Onsager's bound for 59 line charges in an anisotropic harmonic trap

59 classical line charges (or point vortices) move in a plane: 40 of kind A (charge q = 1), 15 of kind B (charge q = 8) and 4 of kind C (charge q = 13). A pair at distance r has the energy −qq′ ln r, and the trap gives each particle q(x² + 2y²)/2. Enclose the lowest energy E₀.

Bounds are rounded outwards (lower ones down, upper ones up). Gaps come from the printed bounds, and shares of the gap are rounded so that they add up.

Onsager's idea is to smear each charge over a disc of radius a. By Newton's theorem that can only lower the repulsions, and it adds the self-energy q²(1/8 − ½ ln a). The result is a charged fluid, whose energy is convex in its density, so it can't lie below the fluid's equilibrium.

The fluid. A uniform ellipse with charge Q = 212 and semi-axes X, Y has the inner field 2Q(x/X, y/Y)/(X + Y). To cancel the trap it needs X(X + Y) = 424 and Y(X + Y) = 212. So (X + Y)² = 636, X = 16.8127 and Y = 8.4063. Its energy is Q²[3/8 − ½ ln((X + Y)/2)] = 44944[3/8 − ¼ ln(159)] = −40100.21.

Smearing also raises a particle's trap energy by (3/8)qa². The two costs are least at a² = (2/3)q, when the disc has the fluid's density, and then total q²(3/8 − ½ ln a). The table uses the unrounded a.
kind | a | cost each | cost in all
A | 0.8165 | 0.47637 | 19.05
B | 2.3094 | −2.78362 | −41.75
C | 2.9439 | −27.86321 | −111.45
Subtracting (−134.15) gives E₀ ≥ −39966.06.

The best of 300 numerical descents gives −39966.06 ≤ E₀ ≤ −39964.16. Smearing adds 279.3 to each of its second moments Σqx², which the table compares with the fluid's.
axis | fluid's edge | farthest particle | fluid's moment | crystal's | smeared crystal's
x | 16.81 | 16.17 | 14981 | 14693 | 14972
y | 8.41 | 7.84 | 3745 | 3471 | 3750

Overlapping discs account for 12.9% of the gap (uncertified, from unrounded values): 28 AA pairs within 1.63, the closest at 1.27 (1.5%); 39 AB pairs within 3.13, the closest at 2.69 (3.1%); 16 AC pairs within 3.76, the closest at 3.48 (0.5%); 18 BB pairs within 4.62, the closest at 4.18 (4.8%); 11 BC pairs within 5.25, the closest at 4.84 (2.7%) and 1 CC pair within 5.89, the closest at 5.59 (0.3%). The rest is the smeared crystal's energy above the fluid's. Relative to Σq² = 1676, the gap is 0.11%. Other shapes, each at its best size, do no better:
smearing | lower bound | gap
hollow rings | −40047.0 | 4.9%
Gaussian clouds | −39998.5 | 2.0%
discs of one radius, 2.296 | −40032.3 | 4.1%